How low can the lattice energy of rigid-ion YAlO₃ be, over all crystal structures?

Ions are modelled as classical hard spheres with central point charges: Y³⁺ of radius 0.9 Å, Al³⁺ of radius 0.55 Å and O²⁻ of radius 1.4 Å. Two ions that don't overlap have the energy Z_i Z_j/r, with r in Å, so the unit is e²/(4πε₀ Å), about 14.4 eV. The radii only define a model, which needn't reproduce a real compound. Bound E₀, the infimum of the Ewald energy per formula unit over all periodic arrangements with the composition YAlO₃, at any density and with any cell.

Bounds are rounded outwards (lower ones down, upper ones up), and the separate crystals' energies up. Gaps come from the printed bounds, as does the final percentage saved, which is rounded up.

Onsager spreads each charge over its ion's surface. By Newton's theorem no pair energy changes, and the total with the self-energies Z²/(2R) is a nonnegative field energy. So E₀ ≥ −(9/0.9 + 9/0.55 + 12/1.4)/2 ≈ −(10 + 16.3636 + 8.5714)/2 ≥ −17.47. Shells of like sign may overlap, since that only lowers their repulsion. So the cations' shells can grow by δ if the anions' shrink by δ. The best δ solves 9/(0.9 + δ)² + 9/(0.55 + δ)² = 12/(1.4 − δ)², and δ = 0.46 gives E₀ ≥ −(9/1.36 + 9/1.01 + 12/0.94)/2 ≈ −(6.6176 + 8.9109 + 12.766)/2 ≥ −14.15.

The contact distances are Y–Y 1.8, Y–Al 1.45, Y–O 2.3, Al–Al 1.1, Al–O 1.95, O–O 2.8, and the radius ratios are 0.64 and 0.39. Each structure type (or its antitype) below has its free parameters tuned within a range and is shrunk until ions touch. Only the nearest shells are listed.
type | O around Y | O around Al | touching, to 0.5% | volume (Å³) | E, at most
tilted perovskite (c/a = 2.53) | 3 at 2.30, 6 at 2.80 | 6 at 1.98, 6 at 4.05 | Y–O, O–O | 58.2 | −11.568
ilmenite (c/a = 3.1) | 6 at 2.30, 3 at 3.47 | 3 at 1.95, 3 at 2.16 | Y–O, Al–O, O–O | 62.3 | −11.475
cubic perovskite | 12 at 2.80, 24 at 4.85 | 6 at 1.98, 24 at 4.43 | O–O | 62.1 | −11.251
BaNiO₃ (c/a = 0.82) | 12 at 2.81, 18 at 4.86–4.88 | 6 at 1.98, 6 at 3.80 | O–O | 62.8 | −10.886
The first is R-3c (hexagonal axes) with a = 5.420 and c/a = 2.531, Y at (0, 0, 1/4), Al at (0, 0, 0), O at (0.425, 0, 1/4). Separate crystals, (1/2) Y₂O₃ (corundum type, −10.881 each) + (1/2) Al₂O₃ (corundum type, −12.395 each), give −11.638, which is lower.
The tilted perovskite type lies 2.582 above the better smearing bound. No shells overlap in it, so all of that is field energy.

More generally, replace each pair energy by a smooth h_ij(r) that is no larger beyond contact. If the matrix of Fourier transforms ĥ_ij(k) is positive semidefinite, the sum of h over all pairs and self-pairs is a sum of squares over k, so E₀ ≥ −[h_YY(0) + h_AlAl(0) + 3h_OO(0)]/2. A semidefinite program takes h_ij as a Gaussian-smoothed pair energy plus a polynomial in r² times a Gaussian, and interval arithmetic verifies it. Its dual is the relaxed optimum, a set of neighbour shells (uncertified, and counted only above 0.02 neighbours) that no crystal need have. Gaps are relative to the best lattice energy found.
method | O touching Y | O touching Al | h_YY(0), h_AlAl(0), h_OO(0) | lower bound | gap | seconds (per Gaussian width)
ionic radii | – | – | 10.000, 16.364, 2.857 | −17.47 | 50% | –
shifted radii | – | – | 6.618, 8.911, 4.255 | −14.15 | 22% | –
degree 3 | 7.46 | 8.23 | 5.481, 6.898, 4.296 | −12.634 | 8.6% | 1.8
degree 7 | 6.51 | 7.43 | 5.2218, 6.6090, 4.2511 | −12.293 | 5.6% | 2.2
degree 15 | 6.53 | 7.24 | 5.2483, 6.6275, 4.2111 | −12.255 | 5.3% | 4.1
degree 23 | 6.52 | 7.24 | 5.247, 6.625, 4.212 | −12.254 | 5.3% | 6.6
So −12.254 ≤ E₀ ≤ −11.638.

nearest shells | relaxed optimum | tilted perovskite type
Y around Y | 6.26 at 3.68, 13.4 at 6.77 | 6 at 3.88, 6 at 5.42
Al around Y | 5.61 at 3.33, 17.9 at 5.43 | 6 at 3.33, 2 at 3.43
O around Y | 6.52 at 2.30, 8.73 at 3.85 | 3 at 2.30, 6 at 2.80
Al around Al | 8.22 at 2.98, 1.63 at 3.72 | 6 at 3.88, 6 at 5.42
O around Al | 7.24 at 1.95, 12.4 at 3.47 | 6 at 1.98, 6 at 4.05
O around O | 12 at 2.80, 11.5 at 4.25 | 8 at 2.80, 2 at 3.36
Without the hard cores between like charges, the bound falls to −12.65, and the optimum has O–O pairs at 2.47.

So forming YAlO₃ from the separate crystals above can save at most 5.3% of their lattice energy.